Certified correlations of the spin-(½, 2) Heisenberg sawtooth chain with a field along z

Each cell n ∈ ℤ has spins aₙ and bₙ of lengths ½ and 2 (ħ = 1), and

H = Σₙ [aₙ·bₙ + bₙ·aₙ₊₁ + 0.5 aₙ·aₙ₊₁ − 1.5 (aᶻₙ + bᶻₙ)].

Bound the mean of O = aₙ·bₙ, averaged over n, in every ground state, and then other correlations.

Bounds are rounded outwards (lower ones down, upper ones up). Widths come from the printed bounds.

The spectrum of O runs from −1.5 to 1. A matrix-product state of bond dimension χ = 16 has energy at most U = −4.62311 per cell. A ground state of H is a trial state for H + tΣₙO, so if that operator's energy is at least L(t), then t⟨O⟩ ≥ L(t) − U.

For t = 0.25, that operator is the sum of the translates of

K = 0.76 a₂·b₂ + 0.49 a₃·b₃ + 0.2 b₁·a₂ + 0.8 b₂·a₃ + 0.5 a₂·a₃ − 0.9 aᶻ₂ − 0.6 aᶻ₃ + 0.04 bᶻ₁ − 1.62 bᶻ₂ + 0.08 bᶻ₃.

The lowest sectors of K begin at −4.925 for total Sᶻ = 3, −4.937 for 4 and −4.944 for 5. So ⟨O⟩ ≥ (−4.944 + 4.62311)/0.25 ≥ −1.284.

For t = −0.25, take

K = 0.41 a₁·b₁ + 0.34 a₂·b₂ + b₁·a₂ + 0.5 a₁·a₂ − 0.65 aᶻ₁ − 0.85 aᶻ₂ − 1.59 bᶻ₁ + 0.09 bᶻ₂.

The lowest sectors of K begin at −4.322 for total Sᶻ = 1, −4.3344 for 2 and −4.329 for 3. So ⟨O⟩ ≤ (−4.335 + 4.62311)/(−0.25) ≤ −1.152.

Averaged over translations, any state's density matrix on the consecutive sites a₁, b₁, a₂, b₂, a₃, b₃ (written a₁…b₃) has equal marginals on its first and last four spins. Minimizing the energy over all such matrices, at round values of t picked with hindsight from the optimization below, gives:

t | L(t) | ⟨O⟩
−0.1 | −4.5015 | ≤ −1.216
−0.05 | −4.5620 | ≤ −1.222
−0.02 | −4.59865 | ≤ −1.223
0.02 | −4.64813 | ≥ −1.251
0.05 | −4.6856 | ≥ −1.250
0.1 | −4.7487 | ≥ −1.256

With t optimized for each side (in places only coarsely), and shown rounded, the interval closes as follows. Each row rests on separate certificates, which are not printed. At infinite t, H drops out, which leaves a bound on O alone, such as an end of its spectrum. Widths are fractions of the operator's spectral range.

best cluster tried of each length, by L(0) | L(0) | best t found (lower, upper) | ⟨O⟩ | width | time
a₁b₁a₂ | −4.849 | ∞, −0.632 | −1.5 to −1.032 | 19% | 0.09 s
a₁…b₂ | −4.6255 | 0.121, −0.104 | −1.284 to −1.201 | 3.3% | 0.5 s
b₁…b₃ | −4.62400 | 0.0685, −0.068 | −1.261 to −1.212 | 2.0% | 6 s
a₁…b₃ | −4.62333 | 0.034, −0.034 | −1.249 to −1.224 | 1.0% | 14 s

Without any U, a₁…b₃ allows −1.5 to 1; with U = −4.12499 (χ = 1), −1.5 to −0.405; with U = −4.62276 (χ = 2), −1.257 to −1.216 (valid, but not optimal).

The same method bounds other means. The last two columns, from the density matrix that gives L(0) and from the trial state, are uncertified.

operator | spectral range | proved on a₁…b₃ | width | at L(0) | trial state
aₙ·bₙ | 2.5 | −1.249 to −1.224 | 1.0% | −1.237 | −1.236
aₙ·aₙ₊₁ | 1 | 0.1969 to 0.2048 | 0.79% | 0.2013 | 0.1980
aᶻₙ | 1 | −0.3859 to −0.3762 | 0.97% | −0.3811 | −0.3817
bᶻₙ | 4 | 1.8762 to 1.8859 | 0.24% | 1.8811 | 1.8817
(bᶻₙ)² | 4 | 3.643 to 3.671 | 0.70% | 3.657 | 3.659
aᶻₙbᶻₙ | 2 | −0.783 to −0.763 | 1.0% | −0.773 | −0.774
aˣₙbˣₙ + aʸₙbʸₙ | 2.45 | −0.477 to −0.450 | 1.1% | −0.464 | −0.462
aᶻₙaᶻₙ₊₁ | 0.5 | 0.1453 to 0.1529 | 1.5% | 0.1491 | 0.1492
aˣₙaˣₙ₊₁ + aʸₙaʸₙ₊₁ | 1 | 0.0476 to 0.0560 | 0.84% | 0.0522 | 0.0488

These averages over n have consequences. The spins aₙ and bₙ are entangled for at least some n, as −1.224 < −1, the limit for separable states. The term 0.5 aₙ·aₙ₊₁ has a positive mean energy, at least 0.098.